Weighted cluster bounds for the Hubbard model on the simple cubic lattice at n = 1

Spin-½ electrons move on an infinite three-dimensional lattice. The bond vectors, in the lattice basis, are (1,0,0), (0,1,0), (0,0,1). Each site has six bonds.

  H = −Σ_bonds t T_ij + Σ_sites (U/2) q_i²,

with T_ij = Σ_σ (c†_iσ c_jσ + h.c.) and q_i = n_i − 1. Here t = 1 and U = 2. There is n = 1 electron per site, and e is the ground-state energy per site. How well do clusters of 2 to 8 sites, and stars, bound e from below?

Bounds are rounded outwards (lower ones down, upper ones up), and levels are rounded down unless marked “about”; a tiny safety margin can shift even round values. Gaps and percentages come from the printed numbers.

Single bonds. Sharing each site's terms equally among its bonds writes H as a sum of two-site operators h.
  3 per cell: h = −T_12 + (1/6)(q_1² + q_2²). Its covalent and even ionic singlets form [[0, −2], [−2, 1/3]]. With N = 0 to 4 electrons the lowest levels are 1/3, −5/6, 1/6 − (1/6)√145 ≥ −1.8403, −5/6 and 1/3.
The minima add, so e ≥ 3 × (−1.8403) = −5.5209.

Stars. Give each site its own terms and half of each of its bonds. Its neighbours then enter through a single orbital 2, with hopping ½√(Σt²).
  Σt² = 6 × 1², so h = −√1.5 T_12 + q_1², with lowest levels 1, 0.5 − 0.5√7 ≥ −0.8229, −2, 0.5 − 0.5√7 ≥ −0.8229 and 1 for N = 0 to 4.
So e ≥ −2.0000.

Upper bounds come from trial states. Uncorrelated sites, filled at random so as to minimize just the on-site terms, have energy 0. A Hartree–Fock state with no appreciable local spins and about equal densities on all sites gives e ≤ −1.5029. Separate rods holding 2/3 of the bonds, in matrix-product states of bond dimension 50, give e ≤ −1.1392. A gap is the distance from a lower bound to −1.5029, relative to the energy 1.5029 gained over the uncorrelated sites.

Anderson's clusters. Averaging a ground state over the lattice's symmetries keeps its energy and gives equivalent terms equal means. So if a cluster operator h has the same total coefficient, for each type of term, as one cell of H, then e = ⟨h⟩, which is at least the lowest level λ of h over all sectors of particle number and Sᶻ. Particle–hole symmetry makes a chemical potential unnecessary. A cluster's means refer to the lowest state of h, or to a mixture if there are several. The table gives the lower bound on e when each total is shared equally, and when the shares are optimized. Sites are named by position, so 100 is the site at (1,0,0).
row | sites | shape | bonds | largest sector | equal weights | optimized | gap | seconds
(a) | 000 001 010 | path | 2 | 9 | −3.8436 | −3.7721 | 151% | <0.1
(b) | 000 001 010 011 | 4-ring | 4 | 36 | −2.6564 | −2.6564 | 77% | <0.1
(c) | 000 001 010 100 | star | 3 | 36 | −3.1432 | −3.0001 | 99.6% | <0.1
(d) | 000 001 010 011 100 | 4-ring, one dangling site | 5 | 100 | −2.9345 | −2.6123 | 74% | 0.2
(e) | 001 010 011 012 021 | star | 4 | 100 | −2.7342 | −2.5414 | 69% | <0.1
(f) | 000 001 010 011 100 101 | two 4-rings | 7 | 400 | −2.8139 | −2.5814 | 72% | 0.2
(g) | 001 010 011 012 021 111 | star | 5 | 400 | −2.4571 | −2.2295 | 48% | 0.3
(h) | 000 001 010 011 100 101 110 | three 4-rings | 9 | 1225 | −2.6519 | −2.5409 | 69% | 0.8
(i) | 011 101 110 111 112 121 211 | star | 6 | 1225 | −2.2528 | −2.0001 | 33% | 0.9
(j) | 000 001 010 011 100 101 110 111 | six 4-rings | 12 | 4900 | −2.5297 | −2.5297 | 68% | 2
(k) | 011 012 101 110 111 112 121 211 | 4-ring, four dangling sites | 8 | 4900 | −2.4605 | −2.0001 | 33% | 5
With equal weights (d), (e), (f), (h), (j) and (k) each lose to some smaller cluster. Optimized, (g) with 6 sites beats every equal-weight row. At equal size, optimized (e) beats (d), (g) beats (f), (i) beats (h) and (k) beats (j) despite having fewer bonds.

Number the sites as listed, from 1. Row (a) has bonds 12 13. Its optimized weights round to
  h = −3(T_12 + T_13)/2 + q_1².
With 0, 1, 2, … electrons the lowest levels are about 1.00, −1.68, −3.772, −3.772, −3.772, −1.68, 1.00. The proved minimum gives e ≥ −3.7721.

Row (e) has bonds 13 23 34 35. Its optimized weights round to
  h = −3(T_13 + T_23 + T_34 + T_35)/4 + q_3².
The levels are about 1.00, −1.08, −2.541, −2.541, −2.541, −2.541, −2.541, −2.541, −2.541, −1.08, 1.00. The proved minimum gives e ≥ −2.5414.

Row (g) has bonds 13 23 34 35 36. Its optimized weights round to
  h = −3(T_13 + T_23 + T_34 + T_35 + T_36)/5 + q_3².
The levels are about 1.00, −0.93, −2.229, −2.229, −2.229, −2.229, −2.229, −2.229, −2.229, −2.229, −2.229, −0.93, 1.00. The proved minimum gives e ≥ −2.2295.

Row (i) has bonds 14 24 34 45 46 47. In its certificate, h is the sum over rows of the coefficient times the average of the operators.
operators | equal share | mean at equal shares (uncertified) | optimized coefficient, rounded
q_i², total 1:
  q_1², q_2², q_3², q_5², q_6², q_7² | 6/7 | 0.14 | 0
  q_4² | 1/7 | 0.48 | 1
The terms that leave no choice add −3(T_14 + T_24 + T_34 + T_45 + T_46 + T_47)/6.
The levels are about 1.00, −0.82, −2.000, −2.000, −2.000, −2.000, −2.000, −2.000, −2.000, −2.000, −2.000, −2.000, −2.000, −0.82, 1.00. The proved minimum gives e ≥ −2.0001. Equal weights let ⟨q_4²⟩ exceed ⟨q_1²⟩ by 0.34, and the optimum brings both to about 0.40.

Reweighting (i) gains 0.2527, or 34% of its gap at equal weights.

The gap 0.4972 of (i) splits among the terms of H by the difference of their uncertified means:
term | coefficient per site | mean in the bound | in the best trial state | part of the gap
T_ij | −3 | 0.8000 | 0.6676 | 0.397
q_i² | 1 | 0.4000 | 0.5000 | 0.100

Result: −2.0000 ≤ e ≤ −1.5029, a gap of 33%. The lower bound comes from the stars, as worked above.